Lowest level of a decomino with free and hard walls

A B · · ·
C D E · ·
F G H I J

In the union of these 10 unit squares, a particle has the energy ∫|∇ψ|² + ∮αψ², so that ∂ψ/∂n + αψ = 0 on the boundary. Here α = ∞ (hard, ψ = 0) along the top of AB; and α = 0 (free, or Neumann) on every other wall. Bound the lowest eigenvalue λ, in the continuum. Which shared edges matter most to the lower bound?

Bounds are rounded outwards (lower ones down, upper ones up). Gaps and losses come from the printed bounds.

Along a straight run of squares, the energy per unit probability is at least the lowest level of an interval with the same length and end coefficients.

direction | runs | length | α at the ends | level ≥
along x | AB | 2 | 0, 0 | 0
along x | CDE | 3 | 0, 0 | 0
along x | FGHIJ | 5 | 0, 0 | 0
along y | ACF, BDG | 3 | 0, ∞ | 0.2741
along y | EH | 2 | 0, 0 | 0
along y | I, J | 1 | 0, 0 | 0

No square's two runs are cheaper than E's, so slicing gives only λ ≥ 0.

From above, try a piecewise bilinear ψ with these corner values:

 0  0  0  ·  ·  ·
 4  5  7 10  ·  ·
 7  8 10 12 15 16
 8  9 11 13 15 16

Summed over A to J, ∫|∇ψ|² = (124 + 226 + 60 + 78 + 76 + 12 + 30 + 30 + 40 + 6)/6 = 341/3 and ∫ψ² = (244 + 436 + 1326 + 2064 + 3460 + 2310 + 3264 + 4776 + 6826 + 8652)/36 = 16679/18. So λ ≤ 2046/16679 ≤ 0.1227.

Hersch's method gives each shared edge its own number p, and adds p∫ψ² over that edge to the energy on one side and −p∫ψ² on the other, which changes nothing in total. Each square then separates into intervals with these Robin coefficients at their ends (α at walls), and λ is at least the lowest square's level. The table gives each interval's two coefficients and its ground state, with rounded constants and coordinates measured within the square, and adds up the exact levels, each rounded down.

square | x ends: ground state | y ends: ground state | level ≥
A | (0, −0.208): cosh(0.472x) | (−0.886, ∞): sin(0.578(1−y)) | −0.2233 + 0.3343 = 0.1110
B | (0.208, 0): cos(0.441(1−x)) | (−1.028, ∞): sinh(0.291(1−y)) | 0.1943 − 0.0845 = 0.1098
C | (0, −0.151): cosh(0.399x) | (−0.299, 0.886): sin(0.518(1−y) + 0.53) | −0.1590 + 0.2685 = 0.1095
D | (0.151, −0.421): cosh(0.605x + 0.26) | (−0.206, 1.028): cos(0.690y + 0.29) | −0.3658 + 0.4755 = 0.1097
E | (0.421, 0): cos(0.607(1−x)) | (−0.238, 0): cosh(0.508(1−y)) | 0.3680 − 0.2582 = 0.1098
F | (0, −0.153): cosh(0.401x) | (0, 0.299): cos(0.521y) | −0.1612 + 0.2714 = 0.1102
G | (0.153, −0.203): cosh(0.287x + 0.59) | (0, 0.206): cos(0.439y) | −0.0825 + 0.1926 = 0.1101
H | (0.203, −0.259): cosh(0.333x + 0.71) | (0, 0.238): cos(0.469y) | −0.1107 + 0.2202 = 0.1095
I | (0.259, −0.114): cos(0.332x − 0.66) | (0, 0): 1 | 0.1101
J | (0.114, 0): cos(0.331(1−x)) | (0, 0): 1 | 0.1097

Hence λ ≥ 0.1095, set by C and H. Subdividing tightens this. Each row below uses the optimal p on its grid for the lower bound, and Rayleigh–Ritz with piecewise biquadratic functions for the upper one. Graded parts grow as 1:3:5:… from both ends.

parts per side | numbers p | functions | lower | upper | gap/upper | time
1 | 12 | 52 | 0.1099 | 0.1143 | 3.8% | 9 ms
2 equal | 64 | 184 | 0.1116 | 0.1137 | 1.8% | 20 ms
4 graded | 288 | 688 | 0.11280 | 0.11336 | 0.49% | 40 ms
8 graded | 1216 | 2656 | 0.11315 | 0.11330 | 0.13% | 0.1 s
16 graded | 4992 | 10432 | 0.113250 | 0.113288 | 0.034% | 0.5 s

The undivided squares give 0.1099 with optimal p. Here one edge at a time is held at p = 0, a plain Neumann cut, and the others are re-optimized.

edge | size of its best p | λ ≥ | loss
H–I | 0.26 | 0 | 0.1099
I–J | 0.11 | 0 | 0.1099
B–D | 1.03 | 0.0665 | 0.0434
A–C | 0.89 | 0.0810 | 0.0289
D–E | 0.42 | 0.0820 | 0.0279
E–H | 0.24 | 0.0936 | 0.0163
C–F | 0.30 | 0.0974 | 0.0125
G–H | 0.20 | 0.0982 | 0.0117
D–G | 0.21 | 0.1049 | 0.0050
F–G | 0.15 | 0.1050 | 0.0049
C–D | 0.15 | 0.1084 | 0.0015
A–B | 0.21 | 0.1095 | 0.0004

The largest p, 1.03 at B–D, isn't the most needed: its two squares hold 6.6% of the best trial state, and those of H–I hold 35%.